Spectral gap of a quantum graph with ten vertices and 18 wires

The wires are AB, BH, CD, DF, EI, GJ, HJ of length 1; BC, BI, EG of length 2; AF, BE, CF, DE, FH of length 3; AC, GI, IJ of length 4. The Hamiltonian is −d²/dx², with ψ continuous and outgoing slopes that add up to zero at each vertex, so λ₁ = 0. Bound the gap λ₂. Does deleting a wire raise it or lower it?

Bounds are rounded outwards (lower ones down, upper ones up). Percentages and ratios come from the printed bounds.

No single cut disconnects the graph, so rearrangement compares it with a ring of the same length 40: λ₂ ≥ π²/400 ≥ 0.0246.

From above, take ψ linear on each wire, with A = −5, B = −1, C = −7, D = −6, E = 5, F = −7, G = 8, H = 1, I = 7, J = 6.

wire | ℓ | ∫ψ′² | ∫ψ | ∫ψ²
AB | 1 | 16 | −3 | 31/3
AC | 4 | 1 | −24 | 436/3
AF | 3 | 4/3 | −18 | 109
BC | 2 | 18 | −8 | 38
BE | 3 | 12 | 6 | 21
BH | 1 | 4 | 0 | 1/3
BI | 2 | 32 | 6 | 86/3
CD | 1 | 1 | −13/2 | 127/3
CF | 3 | 0 | −21 | 147
DE | 3 | 121/3 | −3/2 | 31
DF | 1 | 1 | −13/2 | 127/3
EG | 2 | 9/2 | 13 | 86
EI | 1 | 4 | 6 | 109/3
FH | 3 | 64/3 | −9 | 43
GI | 4 | 1/4 | 30 | 676/3
GJ | 1 | 4 | 7 | 148/3
HJ | 1 | 25 | 7/2 | 43/3
IJ | 4 | 1/4 | 26 | 508/3
all | 40 | 186 | 0 | 1239

Its mean is zero, so λ₂ ≤ 186/1239 = 62/413 ≤ 0.1502.

On all such functions, ∫ψ′² − 0.147∫ψ² has the diagonal (1.191, 2.892, 1.593, 2.088, 1.726, 1.51, 1.407, 2.088, 1.461, 1.956) and the off-diagonals −1.0245 for ℓ = 1, −0.549 for ℓ = 2, −0.4068 for ℓ = 3 and −0.348 for ℓ = 4. Of its pivots 1.19, 2.01, 1.13, 1.16, 1.35, −2.07, 1.26, 2.53, 0.681, 0.084, one is negative, so these functions' gap exceeds 0.147. The rest of a general ψ vanishes at the vertices, adds its energy without a cross term, and costs at least π²/16. By Cauchy–Schwarz, 1/λ₂ ≤ 1/0.147 + 16/π², so λ₂ ≥ 0.1187. Dividing the wires into equal elements, the same two arguments give:

length | nodes | lower | upper | width/upper | time
1 | 32 | 0.1319 | 0.1338 | 1.4% | 2 ms
1/2 | 72 | 0.13216 | 0.13261 | 0.34% | 4 ms
1/4 | 152 | 0.13222 | 0.13234 | 0.091% | 10 ms
1/8 | 312 | 0.132236 | 0.132264 | 0.021% | 70 ms

On a wire of length ℓ, a solution of energy k² is fixed by its end values, which allows an exact count. The number of levels below k² is Σ⌊kℓ/π⌋ plus the number of negative Gaussian pivots of the vertex matrix with diagonal Σ cot kℓ and off-diagonals −1/sin kℓ.

Here every kℓ is below π, so only the pivots count.

k | pivots, A to J | count
0.36364 | 3.26, 5.60, 3.07, 3.20, 3.73, −5.90, 3.46, 6.98, 1.82, 0.00083 | 1
0.36365 | 3.26, 5.60, 3.07, 3.20, 3.73, −5.91, 3.46, 6.98, 1.82, −3.4×10⁻⁵ | 2

The count alone gives 0.1322340 ≤ λ₂ ≤ 0.1322414, and its lower bound is 5.4 times the first one. The elements' best lower bound is sharper, so in all 0.132236 ≤ λ₂ ≤ 0.1322414.

Deleting a wire removes both a connection and some length. The same count is repeated for each wire.

deleted | trial ψ at its vertices | new λ₂ ≥ | new λ₂ ≤ | change of midpoint
DE | −6, 5 | 0.10183 | 0.10184 | −23%
BI | −1, 7 | 0.10700 | 0.10701 | −19%
FH | −7, 1 | 0.11510 | 0.11511 | −13%
BC | −1, −7 | 0.11456 | 0.11458 | −13%
BE | −1, 5 | 0.12491 | 0.12492 | −5.5%
HJ | 1, 6 | 0.086364 | 0.086365 | −35%
AB | −5, −1 | 0.091918 | 0.091919 | −30%
EG | 5, 8 | 0.13257 | 0.13258 | +0.25%
AC | −5, −7 | 0.14912 | 0.14913 | +13%
AF | −5, −7 | 0.14219 | 0.14220 | +7.5%
BH | −1, 1 | 0.12191 | 0.12192 | −7.8%
EI | 5, 7 | 0.12637 | 0.12638 | −4.4%
GJ | 8, 6 | 0.12196 | 0.12197 | −7.8%
CD | −7, −6 | 0.13193 | 0.13194 | −0.23%
DF | −6, −7 | 0.13248 | 0.13249 | +0.19%
GI | 8, 7 | 0.16054 | 0.16055 | +21%
IJ | 7, 6 | 0.15180 | 0.15181 | +15%
CF | −7, −7 | 0.14767 | 0.14768 | +12%

Among these, the largest rise is 21%, for GI, and the largest fall is 35%, for HJ.